Ising chain, with J₁, J₂, K, L and h

An infinite chain has spins σ = ±1. The energy is the sum over i of w = J₁σᵢ₋₁σᵢ + J₂σᵢ₋₂σᵢ + Kσᵢ₋₃σᵢ₋₁σᵢ + Lσᵢ₋₄σᵢ₋₂σᵢ − hσᵢ. Bound the least energy per site, E₀, over all sequences, for (J₁, J₂, K, L, h) = (1, 9, 5, 3, 17), (1, 3, −2, −2, 3) and (1, 2, 1, 2, 3).

A sequence is a walk v → v′ on 16 states, the last four symbols, and w(x) is the cost of appending x. For any function u, u(v′) − u(v) telescopes, so E₀ ≥ min [w + u(v′) − u(v)] over all steps. Any cycle's mean cost is an upper bound, and the best u reaches the minimum mean cycle.

For (1, 9, 5, 3, 17), no step is cheaper than appending + to ++−−, so E₀ ≥ −1 − 9 − 5 − 3 − 17 = −35. Howard's policy iteration chooses one step p from each state, at first the cheapest. It keeps the best cycle, reroutes the states that miss it, and solves u(v) = w − (cycle mean) + u(v′) along p. The next round takes the steps of least w + u(v′). The table gives each round's p, after rerouting, and its u.

v | w(+) | w(−) | p₁ | u₁ | p₂ | u₂ | p₃ | u₃
++++ | 1 | −1 | − | 0 | − | 0 | − | 62/5
+++− | −11 | 11 | + | −44/5 | − | −12 | − | 0
++−+ | −23 | 23 | + | −38/5 | + | 6 | + | 66/5
++−− | −35 | 35 | + | −244/5 | + | −36 | + | −122/5
+−++ | −9 | 9 | + | 28/5 | − | 16 | + | 114/5
+−+− | −1 | 1 | + | 36/5 | − | −16 | − | −4
+−−+ | −33 | 33 | + | −118/5 | + | −14 | + | −14/5
+−−− | −25 | 25 | + | −164/5 | + | −20 | + | −42/5
−+++ | −5 | 5 | + | 24/5 | + | 8 | − | 92/5
−++− | −17 | 17 | + | −74/5 | − | −6 | − | 6
−+−+ | −17 | 17 | + | −8/5 | + | 12 | + | 96/5
−+−− | −29 | 29 | + | −214/5 | + | −30 | + | −92/5
−−++ | −15 | 15 | + | −2/5 | + | 6 | + | 84/5
−−+− | −7 | 7 | + | 6/5 | − | −10 | − | 2
−−−+ | −27 | 27 | + | −88/5 | + | −8 | + | 16/5
−−−− | −19 | 19 | + | −134/5 | + | −14 | + | −12/5

Gaps are relative to the full range of the energy per site, from the minimum to the maximum mean cycle, 162/5.
Round 1: repeating (−++++) gives E₀ ≤ −49/5. The worst step, +−+− → −+−−, gives E₀ ≥ 1 − 214/5 − 36/5 = −49, a gap of 121%.
Round 2: repeating (−−++++) gives E₀ ≤ −13. The worst step, +−++ → −+++, gives E₀ ≥ −9 + 8 − 16 = −17, a gap of 12%.
Round 3: repeating (−+++−) gives E₀ ≤ −67/5. Take u = u₃. Then no excess Δ = w + u(v′) − u(v) + 67/5 is negative:

v | u | Δ(+) | Δ(−)
++++ | 62/5 | 72/5 | 0
+++− | 0 | 78/5 | 0
++−+ | 66/5 | 0 | 96/5
++−− | −122/5 | 0 | 322/5
+−++ | 114/5 | 0 | 28/5
+−+− | −4 | 178/5 | 0
+−−+ | −14/5 | 0 | 256/5
+−−− | −42/5 | 0 | 222/5
−+++ | 92/5 | 12/5 | 0
−++− | 6 | 18/5 | 0
−+−+ | 96/5 | 0 | 36/5
−+−− | −92/5 | 0 | 262/5
−−++ | 84/5 | 0 | 88/5
−−+− | 2 | 118/5 | 0
−−−+ | 16/5 | 0 | 196/5
−−−− | −12/5 | 0 | 162/5

Δ vanishes along ++−− → +−−+ → −−++ → −+++ → +++− → ++−−, which repeats (+++−−), so E₀ = (J₁ − 3J₂ − 3K − 3L − h)/5 = −67/5. No other cycle ties. A cheapest fault, …(+++−−) ++++−− (+++−−)…, pays 12/5 on −+++ → ++++. Now vary h ≥ 0 alone. As E₀ is concave, certificates at the crossings and limits (not shown) prove the whole table.

a ground state | E₀ | range
(+++−−) | (−50 − h)/5 | 0 ≤ h ≤ 20
(++++−−) | (−22 − h)/3 | 20 ≤ h ≤ 29
(++++−) | (2 − 3h)/5 | 29 ≤ h ≤ 44
(+) | 18 − h | h ≥ 44

For (1, 3, −2, −2, 3), no step is cheaper than appending + to −−−−, so E₀ ≥ −1 − 3 − 2 − 2 − 3 = −11.

v | w(+) | w(−) | p₁ | u₁ | p₂ | u₂ | p₃ | u₃
++++ | −3 | 3 | + | 0 | − | 10 | − | 10
+++− | −1 | 1 | + | 8 | + | 18/5 | + | 18/5
++−+ | −5 | 5 | + | 6 | + | 6/5 | + | 6/5
++−− | −3 | 3 | + | 8 | − | 0 | − | 0
+−++ | 1 | −1 | + | 8 | − | 14/5 | − | 14/5
+−+− | −5 | 5 | + | 0 | + | −22/5 | + | −22/5
+−−+ | −1 | 1 | − | 8 | + | 6/5 | + | 6/5
+−−− | −7 | 7 | + | 0 | + | −32/5 | + | −32/5
−+++ | 1 | −1 | + | 4 | − | 6 | − | 6
−++− | 3 | −3 | − | 8 | − | 2/5 | − | 2/5
−+−+ | −9 | 9 | + | 2 | + | −14/5 | + | −14/5
−+−− | −7 | 7 | + | 4 | + | −12/5 | + | −12/5
−−++ | 5 | −5 | − | 6 | − | −6/5 | − | −6/5
−−+− | −1 | 1 | + | 4 | − | 2 | + | −2/5
−−−+ | −5 | 5 | + | 4 | + | −14/5 | + | −14/5
−−−− | −11 | 11 | + | −4 | + | −52/5 | + | −52/5

Gaps are relative to the full range, 72/5.
Round 1: repeating (+) gives E₀ ≤ −3. The worst step, ++−− → +−−−, gives E₀ ≥ 3 − 8 = −5, a gap of 14%.
Round 2: repeating (−++−−) gives E₀ ≤ −17/5. The worst step, −−+− → −+−+, gives E₀ ≥ −1 − 14/5 − 2 = −29/5, a gap of 17%.
Round 3: repeating (−++−−) gives E₀ ≤ −17/5. Take u = u₃. Then no excess Δ = w + u(v′) − u(v) + 17/5 is negative:

v | u | Δ(+) | Δ(−)
++++ | 10 | 2/5 | 0
+++− | 18/5 | 0 | 4/5
++−+ | 6/5 | 0 | 14/5
++−− | 0 | 8/5 | 0
+−++ | 14/5 | 38/5 | 0
+−+− | −22/5 | 0 | 52/5
+−−+ | 6/5 | 0 | 14/5
+−−− | −32/5 | 0 | 32/5
−+++ | 6 | 42/5 | 0
−++− | 2/5 | 36/5 | 0
−+−+ | −14/5 | 0 | 54/5
−+−− | −12/5 | 0 | 32/5
−−++ | −6/5 | 78/5 | 0
−−+− | −2/5 | 0 | 12/5
−−−+ | −14/5 | 0 | 54/5
−−−− | −52/5 | 0 | 72/5

Δ vanishes along +−−− → −−−+ → −−++ → −++− → ++−− → +−−−, which repeats (++−−−), so E₀ = (J₁ − 3J₂ + 3K + 3L + h)/5 = −17/5. No other cycle ties. A cheapest fault, …(++−−−) ++−−++−−− (++−−−)…, pays 8/5 on ++−− → +−−+. Now vary K alone.

a ground state | E₀ | range
(+) | K − 1 | K ≤ −3
(++−−−) | (3K − 11)/5 | −3 ≤ K ≤ −4/3
(++−−) | −3 | −4/3 ≤ K ≤ 1
(+++−) | (−5 − K)/2 | 1 ≤ K ≤ 17/7
(+++−+−−) | (−9 − 7K)/7 | K ≥ 17/7

For (1, 2, 1, 2, 3), no step is cheaper than appending + to ++−−, so E₀ ≥ −1 − 2 − 1 − 2 − 3 = −9.

v | w(+) | w(−) | p₁ | u₁ | p₂ | u₂ | p₃ | u₃
++++ | 3 | −3 | − | 10/3 | − | 10/3 | − | 2
+++− | −1 | 1 | + | 8/3 | + | 8/3 | − | 4/3
++−+ | −5 | 5 | + | 0 | + | 0 | + | 0
++−− | −9 | 9 | + | −2 | + | −10/3 | + | −10/3
+−++ | 1 | −1 | − | 4/3 | − | 4/3 | − | 4/3
+−+− | 1 | −1 | − | 14/3 | − | 10/3 | − | 10/3
+−−+ | −7 | 7 | + | 10/3 | + | 2 | + | 2
+−−− | −7 | 7 | + | 4 | + | 8/3 | + | 8/3
−+++ | −1 | 1 | + | 6 | + | 6 | + | 14/3
−++− | −5 | 5 | + | −4/3 | + | −4/3 | + | −4/3
−+−+ | −1 | 1 | + | 4 | + | 4 | + | 4
−+−− | −5 | 5 | + | 2 | + | 2/3 | + | 2/3
−−++ | −3 | 3 | + | 20/3 | − | 16/3 | − | 16/3
−−+− | −3 | 3 | + | 14/3 | + | 14/3 | + | 14/3
−−−+ | −3 | 3 | + | 22/3 | + | 6 | + | 6
−−−− | −3 | 3 | + | 8 | + | 20/3 | + | 20/3

Gaps are relative to the full range, 20/3.
Round 1: repeating (+−+) gives E₀ ≤ −11/3. The worst step, −−++ → −++−, gives E₀ ≥ 3 − 4/3 − 20/3 = −5, a gap of 20%.
Round 2: repeating (+−+) gives E₀ ≤ −11/3. The worst step, +++− → ++−−, gives E₀ ≥ 1 − 10/3 − 8/3 = −5, a gap of 20%.
Round 3: repeating (+−+) gives E₀ ≤ −11/3. Take u = u₃. Then no excess Δ = w + u(v′) − u(v) + 11/3 is negative:

v | u | Δ(+) | Δ(−)
++++ | 2 | 20/3 | 0
+++− | 4/3 | 4/3 | 0
++−+ | 0 | 0 | 12
++−− | −10/3 | 0 | 56/3
+−++ | 4/3 | 8 | 0
+−+− | 10/3 | 16/3 | 0
+−−+ | 2 | 0 | 40/3
+−−− | 8/3 | 0 | 44/3
−+++ | 14/3 | 0 | 4/3
−++− | −4/3 | 0 | 20/3
−+−+ | 4 | 0 | 4
−+−− | 2/3 | 0 | 32/3
−−++ | 16/3 | 0 | 0
−−+− | 14/3 | 0 | 8/3
−−−+ | 6 | 0 | 16/3
−−−− | 20/3 | 0 | 20/3

Δ vanishes along −++− → ++−+ → +−++ → −++−, which repeats (++−), so E₀ = (K − J₁ − J₂ − 3L − h)/3 = −11/3. The only other such cycle, (++++−−), shares no state with it, so there is no residual entropy. Now vary K alone.

a ground state | E₀ | range
(++−−−+−) | (7K − 2)/7 | K ≤ −39/7
(++−) | (K − 12)/3 | −39/7 ≤ K ≤ 1
(++++−−) | (−10 − K)/3 | 1 ≤ K ≤ 2
(+++−−) | (−14 − 3K)/5 | 2 ≤ K ≤ 39/7
(+++−+−−) | (−4 − 7K)/7 | K ≥ 39/7